Lowest level of a polyomino of 18 squares with free, hard and attractive walls

· · A · · ·
· B C D E ·
F G H I J K
· L M N O ·
· P Q R · ·

In the union of these 18 unit squares, a particle has the energy ∫|∇ψ|² + ∮αψ², so that ∂ψ/∂n + αψ = 0 on the boundary. Here α = −1 along the right of A; α = ∞ (hard, ψ = 0) along the right of K; and α = 0 (free, or Neumann) on every other wall. Bound the lowest eigenvalue λ, in the continuum, and decide its sign. How does λ respond to a change of one wall?

Bounds are rounded outwards (lower ones down, upper ones up). Gaps come from the printed numbers.

Along a straight run of squares, the energy per unit probability is at least the lowest level of an interval with the same length and end coefficients.

direction | runs | length | α at the ends | level ≥
along x | A | 1 | −1, 0 | −1.440
along x | BCDE, LMNO | 4 | 0, 0 | 0
along x | FGHIJK | 6 | 0, ∞ | 0.068
along x | PQR | 3 | 0, 0 | 0
along y | ACHMQ | 5 | 0, 0 | 0
along y | BGLP, DINR | 4 | 0, 0 | 0
along y | EJO | 3 | 0, 0 | 0
along y | F, K | 1 | 0, 0 | 0

No square's two runs are cheaper than A's, so slicing gives λ ≥ −1.44.

From above, try a piecewise bilinear ψ with these corner values:

 ·  · 11 20  ·  ·  ·
 ·  5  8  9  3  3  ·
 3  4  4  4  3  2  0
 3  3  3  2  2  1  0
 ·  2  2  2  2  2  ·
 ·  2  2  2  2  ·  ·

Summed over A to R, ∫|∇ψ|² = (508 + 60 + 124 + 136 + 4 + 4 + 6 + 16 + 16 + 12 + 16 + 6 + 4 + 0 + 4 + 0 + 0 + 0)/6 = 458/3 and ∫ψ² = (5422 + 1020 + 1468 + 874 + 274 + 382 + 444 + 388 + 280 + 150 + 28 + 228 + 184 + 144 + 112 + 144 + 144 + 144)/36 = 5915/18. The integral of ψ² is 661/3 where α = −1. So λ ≤ −174/845 ≤ −0.2059.

Hersch's method gives each shared edge its own number p, and adds p∫ψ² over that edge to the energy on one side and −p∫ψ² on the other, which changes nothing in total. Each square then separates into intervals with these Robin coefficients at their ends (α at walls), and λ is at least the lowest square's level. The table gives each interval's two coefficients and its ground state, with rounded constants and coordinates measured within the square, and adds up the exact levels, each rounded down.

square | x ends: ground state | y ends: ground state | level ≥
A | (0, −1): cosh(1.20x) | (1.41, 0): cos(0.969(1−y)) | −1.440 + 0.938 = −0.502
B | (0, −0.86): cosh(1.08x) | (0.88, 0): cos(0.820(1−y)) | −1.173 + 0.673 = −0.500
C | (0.86, 1.02): cos(1.27x − 0.59) | (0.79, −1.41): cosh(1.46y + 0.61) | 1.615 − 2.121 = −0.506
D | (−1.02, 0.72): cosh(1.07(1−x) + 0.82) | (0.83, 0): cos(0.802(1−y)) | −1.141 + 0.643 = −0.498
E | (−0.72, 0): cosh(0.965(1−x)) | (0.52, 0): cos(0.664(1−y)) | −0.931 + 0.441 = −0.490
F | (0, −0.43): cosh(0.707x) | (0, 0): 1 | −0.500
G | (0.43, 0): cos(0.612(1−x)) | (0.62, −0.88): cosh(0.937y + 0.80) | 0.374 − 0.878 = −0.504
H | (0, 0.16): cos(0.390x) | (0.73, −0.79): cosh(0.806y + 1.5) | 0.151 − 0.650 = −0.499
I | (−0.16, 0.58): cos(0.535x + 0.29) | (0.62, −0.83): cosh(0.881y + 0.87) | 0.286 − 0.777 = −0.491
J | (−0.58, 1.16): sinh(0.279(1−x) + 0.25) | (0.27, −0.52): cosh(0.652y + 0.44) | −0.078 − 0.425 = −0.503
K | (−1.16, ∞): sinh(0.704(1−x)) | (0, 0): 1 | −0.496
L | (0, −0.02): cosh(0.142x) | (0.45, −0.62): cosh(0.689y + 0.78) | −0.021 − 0.476 = −0.497
M | (0.02, 0.15): cos(0.405x − 0.049) | (0.45, −0.73): cosh(0.817y + 0.62) | 0.163 − 0.669 = −0.506
N | (−0.15, 0.19): sin(0.107(1−x) + 0.51) | (0.38, −0.62): cosh(0.718y + 0.59) | 0.011 − 0.516 = −0.505
O | (−0.19, 0): cosh(0.450(1−x)) | (0, −0.27): cosh(0.544y) | −0.203 − 0.297 = −0.500
P | (0, 0.03): cos(0.172x) | (0, −0.45): cosh(0.725y) | 0.029 − 0.527 = −0.498
Q | (−0.03, 0.06): cos(0.167x + 0.18) | (0, −0.45): cosh(0.725y) | 0.027 − 0.527 = −0.500
R | (−0.06, 0): cosh(0.247(1−x)) | (0, −0.38): cosh(0.658y) | −0.062 − 0.434 = −0.496

Hence λ ≥ −0.506, set by C and M. Subdividing tightens this. Each row below uses the optimal p on its grid for the lower bound, and Rayleigh–Ritz with piecewise biquadratic functions for the upper one. The best trial state's kinetic energy is 0.925. Graded parts grow as 1:3:5:… from both ends.

parts per side | numbers p | functions | lower | upper | gap/kinetic energy | time
1 | 25 | 92 | −0.501 | −0.405 | 10% | 20 ms
2 equal | 122 | 328 | −0.474 | −0.421 | 5.7% | 30 ms
4 graded | 532 | 1232 | −0.445 | −0.430 | 1.6% | 60 ms
8 graded | 2216 | 4768 | −0.4359 | −0.4322 | 0.40% | 0.3 s
16 graded | 9040 | 18752 | −0.43345 | −0.43250 | 0.10% | 1.2 s

The attraction pulls λ below zero, which the bilinear trial state is the first to prove.

With a single wall changed, the same two methods give these enclosures of λ, for seven of the 18 walls.

wall | α | lower | upper
right of A | −1 → 0 | 0.03294 | 0.03299
right of K | ∞ → 0 | −0.4363 | −0.4346
left of B | 0 → ∞ | −0.3920 | −0.3898
bottom of O | 0 → ∞ | −0.4311 | −0.4293
top of A | 0 → ∞ | 0.05965 | 0.05974
left of F | 0 → ∞ | −0.4287 | −0.4270
left of LP | 0 → ∞ | −0.4260 | −0.4239